Casimir inequalities for the spin-1 Heisenberg comb with two-spin teeth

Each cell n ∈ ℤ has spins aₙ, bₙ and cₙ of length 1 (ħ = 1), and

H = Σₙ [2 (aₙ·aₙ₊₁ + aₙ·bₙ) + bₙ·cₙ].

Bound the ground-state energy per cell, e, in exact rationals by adding angular momenta.

Bounds and percentage ranges are rounded outwards (lower ends down, upper ends up). The gap and percentages come from the printed bounds.

Averaged over n, let x = ⟨aₙ·aₙ₊₁⟩, y = ⟨aₙ·bₙ⟩ and z = ⟨bₙ·cₙ⟩, so that e = 2x + 2y + z. A block here is two groups of spins, with one coupling inside each and one between them. The pairs in a group of total length A add up to [A(A + 1) − Σs(s + 1)]/2, and groups of lengths A ≥ B have a scalar product in [−B(A + 1), AB]. A block's lowest level is a linear inequality on the means, and a linear program combines these.

Single bonds give x ≥ −2, y ≥ −2 and z ≥ −2, so e ≥ −4 − 4 − 2 = −10.

Blocks of three spins:
- a₂·(a₁ + a₃) ≥ −1×(2 + 1), so x ≥ −3/2 (the last optimum had −2).
- a₁·(b₁ + a₂) ≥ −1×(2 + 1), so x + y ≥ −3 (was −4).
- b₁·(a₁ + c₁) ≥ −1×(2 + 1), so y + z ≥ −3 (was −4).
Then e = x + (x + y) + (y + z) ≥ −3/2 − 3 − 3 = −15/2 = −7.5. An optimal point is x = −3/2, y = −3/2, z = −3/2.

Blocks of four spins:
- a₂·(a₁ + b₂ + a₃) ≥ −1×(3 + 1), so 2x + y ≥ −4 (was −9/2).
Then e = (2x + y) + (y + z) ≥ −4 − 3 = −7. An optimal point is x = −1, y = −2, z = −1. Such blocks of five or six gain nothing in x, y and z alone.

All two-group blocks of up to six among seven consecutive spins (ordered a₁, b₁, c₁, a₂, …), with 15 unknowns, stay at −7.

From above, take products of blocks in which two groups at full length are coupled to their least total spin. The projection theorem gives the moments, and a bond between blocks has their product. Periods of 1, 2 and 3 cells were searched.
- Single spins, repeated every two cells: point a₁, c₁, b₂ up and b₁, a₂, c₂ down. Then x = −1, y = −1 and z = −1, so e ≤ −5.
- Pairs: nothing lower was found.
- Up to five spins, repeated every two cells: couple a₁ + c₁ (spin 2) with b₁ to total spin 1, pointing up, so that, for example, ⟨a₁·b₁⟩ = −3/2, ⟨aᶻ₁⟩ = 3/4 and ⟨bᶻ₁⟩ = −1/2; likewise a₂ + c₂ with b₂, pointing down. Then x = −9/16, y = −3/2 and z = −3/2, so e ≤ −45/8 = −5.625.

Numerically, locally translation-invariant density matrices on 7 spins certify e ≥ −6.701 (0.8 s for the best cluster tried), and a matrix-product state of bond dimension 32 certifies e ≤ −6.463 (2 s). The gap between the rational bounds −7 and −45/8 is 1.375, about 21% of |e| ≈ 6.463. By the numerical bounds, the rational lower bound's own error is 21 to 40% of that gap.

The matrix-product state has x = −1.138, y = −1.336 and z = −1.516 (uncertified). Its excess over −7, which includes its own error, is the sum of each inequality's slack times its multiplier:

inequality | slack | multiplier | product
2x + y ≥ −4 | 0.388 | 1 | 0.388
y + z ≥ −3 | 0.148 | 1 | 0.148

These products, from the rounded means, add up to 0.536.

With coupling J on the z bonds, e = 2x + 2y + Jz. The inequalities above give:

J | optimal x, y, z | e ≥
0 to 1 | −1, −2, −1 | −6 − J
1 to 8 | −3/2, −1, −2 | −5 − 2J